Hydrogen near a hard hyperbolic hollow

Let r₁ and r₂ be the distances from z = −2 and z = 2 on the axis. An electron is kept to r₁ − r₂ > 3.2, with ψ = 0 on the boundary and H = −½∇² − 1/r₂, in atomic units. Enclose E, the lowest level with L_z = 1, in the 3D continuum.

Bounds are rounded outwards (lower ones down, upper ones up), as are the least and greatest ratios before they are added. Gaps come from the printed numbers.

Removing the wall gives E ≥ −1/8.

With ξ, η = (r₁ ± r₂)/4 and ψ = (x + iy) f(ξ)g(η), 2r₁r₂(H − ε)ψ/ψ = α(ξ) + β(η), where
  αf = (1 − ξ²)f″ − 4ξf′ − (8εξ² + 4ξ)f,
  βg = (η² − 1)g″ + 4ηg′ + (8εη² − 4η)g.
For positive f and g that vanish at the wall, min α + min β ≥ 0 proves E ≥ ε, and max α + max β ≤ 0 proves E ≤ ε, since (H − ε)ψ/ψ then has one sign (Barta). Write ε = −p²/8. Put t = (ξ − 1)/(ξ + 1) in f and η = 1 − 0.2t in g, with derivatives in t from now on. The form f = e^(−pξ)(ξ + 1)^σ u(t), with σ = 2/p − 2, keeps α bounded. When a quotient's numerator and denominator are expanded in t^j(1 − t)^(n − j), it is a weighted mean of the ratios of their coefficients.

At p = 0.328:
  1681αu = −(1681t − 3362t² + 1681t³)u″ − (3362 + 8208.528t − 13776t²)u′ − (18113.679296 + 35112t)u,
  u = 1 + 9t + 17t²,
  α = (−48371.679296 − 443473.865664t − 664738.500032t² − 185674t³)/[1681(1 + 9t + 17t²)],
  with ratios −48371.679296/1681 ≈ −28.776, −588588.903552/20172 ≈ −29.179, −1696801.269248/63878 ≈ −26.563, −1342258.044992/45387 ≈ −29.574.
  βg = −(10t − t²)g″ − (20 − 4t)g′ − (4.107584 − 0.8430336t + 0.00430336t²)g, and a finite β needs g″(1) = −(16/9)g′(1),
  g = (1 − t)(137 − 94t + 22t² − 2t³) = 137 − 231t + 116t² − 24t³ + 2t⁴,
  β = (4057.260992 − 2762.3915008t + 605.79843328t² − 28.83357696t³ − 1.78074112t⁴ + 0.00860672t⁵)/(137 − 94t + 22t² − 2t³),
  with ratios 4057.260992/137 ≈ 29.615, 17523.9134592/591 ≈ 29.651, 30128.84235008/1016 ≈ 29.654, 25786.82263808/870 ≈ 29.640, 10994.6863616/371 ≈ 29.635, 1870.06221312/63 ≈ 29.684.
Since −29.58 + 29.61 > 0, E ≥ −0.013448.

At p = 0.323:
  104329αu = −(104329t − 208658t² + 104329t³)u″ − (208658 + 531232.932t − 874684t²)u′ − (1146322.391759 + 2270658t)u,
  u = 3 + 29t + 57t² + 29t³ + 4t⁴,
  α = (−9490049.175277 − 91141596.389011t − 178903656.578263t² − 93107478.445011t³ − 10974252.479036t⁴ − 95480t⁵)/[104329(3 + 29t + 57t² + 29t³ + 4t⁴)],
  with ratios −9490049.175277/312987 ≈ −30.321, −138591842.265396/4590476 ≈ −30.191, −638370533.887077/21178787 ≈ −30.142, −1271568518.266636/42148916 ≈ −30.168, −1145916810.536276/37975756 ≈ −30.175, −383712513.066598/12728138 ≈ −30.147.
  βg = −(10t − t²)g″ − (20 − 4t)g′ − (4.104329 − 0.8417316t + 0.00417316t²)g,
  g = (1 − t)(39 − 26t + 5t²) = 39 − 65t + 31t² − 5t³,
  β = (1139.931169 − 680.4599136t + 47.43058016t² + 4.31716016t³ − 0.0208658t⁴)/(39 − 26t + 5t²),
  with ratios 1139.931169/39 ≈ 29.229, 3879.2647624/130 ≈ 29.840, 4845.63785336/161 ≈ 30.097, 2617.52325568/88 ≈ 29.745, 511.19812992/18 ≈ 28.400.
Since −30.14 + 30.10 < 0, E ≤ −0.013041.

Polynomials fitted to flatten α and β do better, and are checked exactly. Numerical solutions guide the fits and each ε. The ranges are taken at ε ≈ E, and gaps are relative to the free level's binding 1/8.
degree | range of α | range of β | lower | upper | relative gap | seconds
2 | 1.3 | 18 | −0.0156 | −0.0081 | 0.060 | 0.1
3 | 0.053 | 0.92 | −0.01349 | −0.01310 | 0.0031 | 0.1
4 | 1.1e-4 | 0.022 | −0.0132385 | −0.0132296 | 7.1e-5 | 0.1
6 | 7.4e-10 | 1.5e-6 | −0.01323379611 | −0.01323379552 | 4.7e-9 | 0.1
α and β approach the separation constants −29.64 and 29.64 (uncertified).

Scaling the wall and both foci together:
nucleus's z | lower | upper
1.4 | −0.01281 | −0.01280
1.8 | −0.01309 | −0.01308
2 | −0.01324 | −0.01323
2.8 | −0.01388 | −0.01387